Cluster expansion of a lattice gas on the close-packed bilayer: how to share the energy among clusters

The infinite close-packed bilayer consists of the integer points (x, y, z) with z = 0 or 1 and x − y ≡ z mod 3, with metric R² = x² + xy + y² + 2z². Each site has an occupation n = 0 or 1, and H = Σ V nᵢnⱼ + Σ W nᵢnⱼnₖ + Σ Y nᵢnⱼnₖnₗ − Σ μ nᵢ, counting each pair once, with couplings labelled by symmetry class. W acts on every image of the equilateral triangle (0,0,0), (1,1,0), (−1,2,0) (1 per site). Y acts on every image of the regular tetrahedron (2,−1,0), (0,0,0), (1,1,0), (1,0,1) (1 per site).

class | R² | example | pairs per site
1 | 3 | (0,0,0) to (1,1,0), Δz = 0 | 3
1′ | 3 | (0,0,0) to (1,0,1), Δz = ±1 | 3/2
3 | 9 | (0,0,0) to (3,0,0), Δz = 0 | 3

Bound the ground-state energy per site, E₀, for (V₁, V₁′, V₃, W, Y, μ) = (3, −1, 2, 1, −1, 14), (6, 4, 1, −3, −1, 18) and (4, 1, 1, −1, −2, 4).

With spatial averages θ = ⟨n⟩, P = ⟨nᵢnⱼ⟩, T = ⟨nᵢnⱼnₖ⟩ and U = ⟨nᵢnⱼnₖnₗ⟩, the energy per site is E = 3V₁P₁ + (3/2)V₁′P₁′ + 3V₃P₃ + WT + YU − μθ. If a cluster's energy ε averages to E over its symmetry images, then E₀ ≥ min ε. Equal shares divide each coefficient by the number of such terms in the cluster. Optimized shares, from a linear program, move weight between terms that are congruent under the lattice's symmetries. Consistent marginals also allow differences of congruent products that are not in H, which average to zero too. Every bound is checked exactly on all states. The clusters need not be nested, and a site's letter also stands for its value.

sites | cluster | terms in θ, P₁, P₁′, P₃, T, U | states up to symmetry
7 | a (1,−2,0), b (2,−1,0), c (0,0,0), d (3,0,0), e (1,1,0), f (−1,2,0), g (1,0,1) | 7, 9, 3, 3, 3, 1 | 40
8 | a (2,−1,0), b (0,0,0), c (3,0,0), d (1,1,0), e (0,−1,1), f (−2,0,1), g (1,0,1), k (−1,1,1) | 8, 10, 5, 2, 2, 2 | 88
10 | a (2,−1,0), b (0,0,0), c (3,0,0), d (1,1,0), e (−1,2,0), f (2,2,0), g (0,3,0), k (1,0,1), l (2,1,1), m (0,2,1) | 10, 15, 9, 6, 3, 4 | 208
12 | a (2,−1,0), b (0,0,0), c (−2,1,0), d (1,1,0), e (−1,2,0), f (0,3,0), g (0,−1,1), k (1,0,1), l (−1,1,1), m (2,1,1), o (0,2,1), p (−2,3,1) | 12, 18, 12, 6, 2, 6 | 430

The 7-site cluster can be checked by hand. The table below lists its states up to symmetry, with their sums of the terms in θ, P₁, P₁′, P₃, T, U, and their energies.
For (3, −1, 2, 1, −1, 14), equal shares for (θ, P₁, P₁′, P₃, T, U) are (−2, 1, −1/2, 2, 1/3, −1), which gives ε₁ ≥ −8. Adding (5/2)g + (1/6)(a + d + f) − (b + c + e) − (5/12)(ab + ac + bd + cf + de + ef) + (5/6)(bc + be + ce), which averages to 0, gives ε₁′ ≥ −11/2.
For (6, 4, 1, −3, −1, 18), equal shares are (−18/7, 2, 2, 1, −1, −1), which gives ε₂ ≥ −72/7. Adding (9/28)g + (197/112)(a + d + f) − (209/112)(b + c + e) − (35/32)(ab + ac + bd + cf + de + ef) + (35/16)(bc + be + ce), which averages to 0, gives ε₂′ ≥ −75/16.
For (4, 1, 1, −1, −2, 4), equal shares are (−4/7, 4/3, 1/2, 1, −1/3, −2), which gives ε₃ ≥ −16/7. Adding (4/7)g + (5/21)(a + d + f) − (3/7)(b + c + e), which averages to 0, gives ε₃′ ≥ −1.

abcdefg | sums of its terms | 6ε₁ | 12ε₁′ | 7ε₂ | 32ε₂′ | 42ε₃ | 6ε₃′
0000000 | 0, 0, 0, 0, 0, 0 | 0 | 0 | 0 | 0 | 0 | 0
0000001 | 1, 0, 0, 0, 0, 0 | −12 | 6 | −18 | −72 | −24 | 0
0000010 | 1, 0, 0, 0, 0, 0 | −12 | −22 | −18 | −26 | −24 | −2
0000011 | 2, 0, 0, 0, 0, 0 | −24 | −16 | −36 | −98 | −48 | −2
0000100 | 1, 0, 0, 0, 0, 0 | −12 | −36 | −18 | −142 | −24 | −6
0000101 | 2, 0, 1, 0, 0, 0 | −27 | −36 | −22 | −150 | −27 | −3
0000110 | 2, 1, 0, 0, 0, 0 | −18 | −51 | −22 | −139 | 8 | 0
0000111 | 3, 1, 1, 0, 0, 0 | −33 | −51 | −26 | −147 | 5 | 3
0001010 | 2, 0, 0, 0, 0, 0 | −24 | −44 | −36 | −52 | −48 | −4
0001011 | 3, 0, 0, 0, 0, 0 | −36 | −38 | −54 | −124 | −72 | −4
0001110 | 3, 2, 0, 0, 0, 0 | −24 | −66 | −26 | −136 | 40 | 6
0001111 | 4, 2, 1, 0, 0, 0 | −39 | −66 | −30 | −144 | 37 | 9
0010100 | 2, 1, 0, 0, 0, 0 | −18 | −50 | −22 | −150 | 8 | −4
0010101 | 3, 1, 2, 0, 0, 0 | −36 | −56 | −12 | −94 | 26 | 2
0010110 | 3, 3, 0, 0, 1, 0 | −16 | −54 | −19 | −150 | 82 | 8
0010111 | 4, 3, 2, 0, 1, 0 | −34 | −60 | −9 | −94 | 100 | 14
0011000 | 2, 0, 0, 1, 0, 0 | −12 | −34 | −29 | −136 | −6 | −2
0011001 | 3, 0, 1, 1, 0, 0 | −27 | −34 | −33 | −144 | −9 | 1
0011010 | 3, 1, 0, 1, 0, 0 | −18 | −49 | −33 | −133 | 26 | 4
0011011 | 4, 1, 1, 1, 0, 0 | −33 | −49 | −37 | −141 | 23 | 7
0011100 | 3, 2, 0, 1, 0, 0 | −12 | −41 | −19 | −115 | 82 | 8
0011101 | 4, 2, 2, 1, 0, 0 | −30 | −47 | −9 | −59 | 100 | 14
0011110 | 4, 4, 0, 1, 1, 0 | −10 | −45 | −16 | −115 | 156 | 20
0011111 | 5, 4, 2, 1, 1, 0 | −28 | −51 | −6 | −59 | 174 | 26
0110100 | 3, 3, 0, 0, 0, 0 | −18 | −42 | −12 | −24 | 96 | 6
0110101 | 4, 3, 3, 0, 0, 1 | −45 | −66 | 5 | 64 | 51 | 3
0110110 | 4, 5, 0, 1, 1, 0 | −4 | −22 | −2 | 8 | 212 | 24
0110111 | 5, 5, 3, 1, 1, 1 | −31 | −46 | 15 | 96 | 167 | 21
0111010 | 4, 3, 0, 2, 0, 0 | −6 | −32 | −16 | −80 | 156 | 20
0111011 | 5, 3, 2, 2, 0, 0 | −24 | −38 | −6 | −24 | 174 | 26
0111110 | 5, 7, 0, 2, 2, 0 | 10 | −2 | 8 | 40 | 328 | 42
0111111 | 6, 7, 3, 2, 2, 1 | −17 | −26 | 25 | 128 | 283 | 39
1001010 | 3, 0, 0, 0, 0, 0 | −36 | −66 | −54 | −78 | −72 | −6
1001011 | 4, 0, 0, 0, 0, 0 | −48 | −60 | −72 | −150 | −96 | −6
1001110 | 4, 2, 0, 1, 0, 0 | −24 | −64 | −37 | −130 | 58 | 10
1001111 | 5, 2, 1, 1, 0, 0 | −39 | −64 | −41 | −138 | 55 | 13
1011110 | 5, 5, 0, 2, 1, 0 | −4 | −36 | −13 | −80 | 230 | 32
1011111 | 6, 5, 2, 2, 1, 0 | −22 | −42 | −3 | −24 | 248 | 38
1111110 | 6, 9, 0, 3, 3, 0 | 24 | 18 | 18 | 72 | 444 | 60
1111111 | 7, 9, 3, 3, 3, 1 | −3 | −6 | 35 | 160 | 399 | 57

For (3, −1, 2, 1, −1, 14), take particles only where x + y + z ≡ 0 mod 2 (4-site cell). Its moments (θ, P₁, P₁′, P₃, T, U) are (1/2, 1/6, 1/3, 1/6, 0, 0), so E₀ ≤ −5. The table gives a lowest state of each cluster under equal shares, and its lower bounds. Gaps, in brackets, are relative to the ordering energy (a uniformly random configuration’s energy minus this one’s), −57/16 + 5 = 23/16. An entry “same” repeats the bound to its left.

sites | lowest state | equal | optimized | marginals
7 | 1001011 | −8 (209%) | −11/2 (35%) | same
8 | 11011011 | −38/5 (181%) | −11/2 (35%) | −85/16 (22%)
10 | 0011100111 | −389/60 (103%) | −5 | same
12 | 101001100101 | −7 (139%) | −65/12 (29%) | −21/4 (17%)

So E₀ = −5. On 7 sites equal shares pick 1001011, which, averaged over the cluster's symmetries, gives ⟨b⟩ = 0 but ⟨g⟩ = 1, although these are congruent. On 8 sites optimized shares still allow 00110010 (1/3), 00110101 (1/3), 01000010 (1/12) and 11011011 (1/4), which give ⟨acg⟩ = 1/12 but ⟨abe⟩ = 1/4.

For (6, 4, 1, −3, −1, 18), take particles only at (4,−2,0), (5,−1,0), (0,0,0), (6,0,0), (−2,1,0), (2,2,0), (0,3,0), (4,4,0), (0,6,0), (3,−1,1), (1,0,1), (−4,1,1), (2,1,1), (5,1,1), (−3,2,1), (−2,3,1), (2,4,1), (0,5,1), with periods (1,7,0), (9,−6,0) (46-site cell). Its moments are (9/23, 7/69, 2/23, 7/69, 1/23, 0), so E₀ ≤ −104/23. Gaps, in brackets, are relative to the ordering energy, −43/16 + 104/23 = 675/368.

sites | lowest state | equal | optimized | marginals
7 | 1001011 | −72/7 (314%) | −75/16 (9.0%) | same
8 | 10111101 | −57/10 (64%) | −75/16 (9.0%) | −51/11 (6.2%)
10 | 0010101100 | −11/2 (53%) | −23/5 (4.3%) | −141/31 (1.5%)
12 | 101001100101 | −9 (244%) | −51/11 (6.2%) | −132/29 (1.6%)

So −141/31 ≤ E₀ ≤ −104/23.

For (4, 1, 1, −1, −2, 4), take particles only at (0,0,0), (0,2,1), with periods (2,2,0), (−2,4,0) (8-site cell). Its moments are (1/4, 0, 0, 0, 0, 0), so E₀ ≤ −1. Gaps, in brackets, are relative to the ordering energy, 15/8 + 1 = 23/8. Consistent marginals gain nothing over optimized shares on these clusters.

sites | lowest state | equal | optimized
7 | 1001011 | −16/7 (45%) | −1
8 | 00010001 | −1 | same
10 | 0010100100 | −6/5 (7.0%) | −1
12 | 101001100101 | −2 (35%) | −1

So E₀ = −1.

The linear programs for the two largest clusters took 0.09 s on 10 sites and 0.2 s on 12 sites.